8 + 10 unequal charges on the sphere S³ with the Yukawa repulsion exp(−2r)/r

18 classical particles lie on the unit sphere in ℝ⁴: 8 of kind A with charge q = 1 and 10 of kind B with charge q = 3. A pair at chord distance r has the energy qq′ times exp(−2r)/r. Enclose the lowest total energy E₀.

Bounds are rounded outwards (lower ones down, upper ones up). Unless stated otherwise, gaps come from the printed bounds.

Write exp(−2r)/r as f(t), with t = x·y = 1 − r²/2. The zonal polynomials of S³ are P₁ = t, P₂ = (4t² − 1)/3, P₃ = 2t³ − t, P₄ = (16t⁴ − 12t² + 1)/5, … By the addition theorem, Σ_ij z_i z_j P_k(t_ij) ≥ 0 for any weights z.

First take z = q. Then any h = Σ c_k P_k ≤ f with c₁, c₂, … ≥ 0 gives E₀ ≥ [1444c₀ − 98h(1)]/2, as Σq = 38 and Σq² = 98. That is the Delsarte–Yudin problem for M = 722/49 ≈ 14.735 equal particles. If their low multipoles vanished, a particle's partners would have Σ t^j = M⟨t^j⟩ − 1, with the uniform average ⟨t^j⟩, that is −1, 2.6837, −1, 0.8418, −1, … The best h of degree m touches f at the nodes t of their Gauss or Radau rule, with weights w, and proves 49 Σ w f. The table uses the unrounded t and w.
m | t (w) | f(t) | lower bound
1 | −0.073 (13.73) | 0.03647 | 24.5
2 | −1 (2.49), 0.132 (11.25) | 0.009158, 0.05445 | 31.12
3 | −0.598 (5.61), 0.289 (8.13) | 0.01567, 0.07731 | 35.08
4 | −1 (0.23), −0.559 (5.59), 0.298 (7.91) | 0.009158, 0.01657, 0.07895 | 35.24

A single h touches f at the same t for all pairs, whatever their charges. Instead give pairs of the kinds a and b their own h_ab = c_ab + Σ G_k[a, b] P_k ≤ f. If the matrices G_k are positive semidefinite, each multipole term T_k = ½ Σ_ij q_i q_j G_k[a_i, a_j] P_k(t_ij) is nonnegative, and E is a constant plus Σ_pairs qq′(f − h_ab) + Σ T_k. A certificate of degree 4, checked in interval arithmetic, is
h_AA = 0.08581 + 0.1864 P₁ + 0.1888 P₂ + 0.1395 P₃ + 0.0604 P₄
h_AB = 0.08048 + 0.1548 P₁ + 0.1378 P₂ + 0.0786 P₃ + 0.0237 P₄
h_BB = 0.07269 + 0.1286 P₁ + 0.1006 P₂ + 0.0452 P₃ + 0.0093 P₄
The G_k pass an exact positivity test, with determinants 8.0×10⁻⁶, 4.4×10⁻⁶, 0.00013, 3.0×10⁻⁸. The constant is qq′c_ab for each pair, less ½q² Σ_k G_k[a, a] for each particle:
E₀ ≥ 28 × 0.08581 + 240 × 0.08048 + 405 × 0.07269 − 4 × 0.5751 − 45 × 0.2837 = 36.09043.

Semidefinite programs give the best certificates. The middle columns are the dual optimum's nearest shell with at least 0.05 partners, as t (partners), and are uncertified.
degree | A around A | A around B | B around B | lower bound | seconds
1 | 0.012 (7) | −0.041 (8) | −0.097 (9) | 24.6 | 0.09
2 | 0.266 (6.46) | 0.182 (6.21) | 0.091 (7.56) | 31.30 | 0.1
4 | 0.593 (2.86) | 0.405 (3.98) | 0.213 (5.83) | 36.106 | 0.2
5 | 0.581 (2.76) | 0.411 (3.95) | 0.219 (5.72) | 36.168 | 0.3
9 | 0.579 (2.4) | 0.413 (4.06) | 0.226 (5.52) | 36.215 | 0.5
16 | 0.579 (2.4) | 0.413 (4.06) | 0.226 (5.52) | 36.215 | 0.9

The best of 800 numerical descents has its nearest pairs in these ranges (up to four in a row).
pairs | t (partners) | energy of all such pairs
A around A | 0.69 to 0.62 (1.5), 0.45 (0.25), 0.24 (0.5), 0.15 (0.25) | 2.2125
A around B | 0.52 to 0.32 (3.6), 0.25 (0.4), 0.1 (0.2), −0.23 to −0.37 (1.4) | 15.2627
B around B | 0.28 to 0.12 (5.6), −0.45 (0.2), −0.55 (0.4), −0.62 to −0.67 (2) | 18.9766
So 36.215 ≤ E₀ ≤ 36.452. Relative to the upper bound, the gap is 3.3% with a single h of degree 4, and with matrices 33% at degree 1, 14% at 2, 0.95% at 4, 0.78% at 5, 0.65% at 9 and 0.65% at 16.

From unrounded values, the last gap comes from f − h on AB pairs (29%), f − h on AA pairs (17%), T₅ (16%), T₄ (13%) and other terms, each no larger (25% in all). In the degree-16 certificate, the top eigenvectors of G₁, G₂, …, times the charges, weight a B 2.43, 2.08, 1.58, 0.92, 0.03, −1.2 times as much as an A, against the charge ratio 3.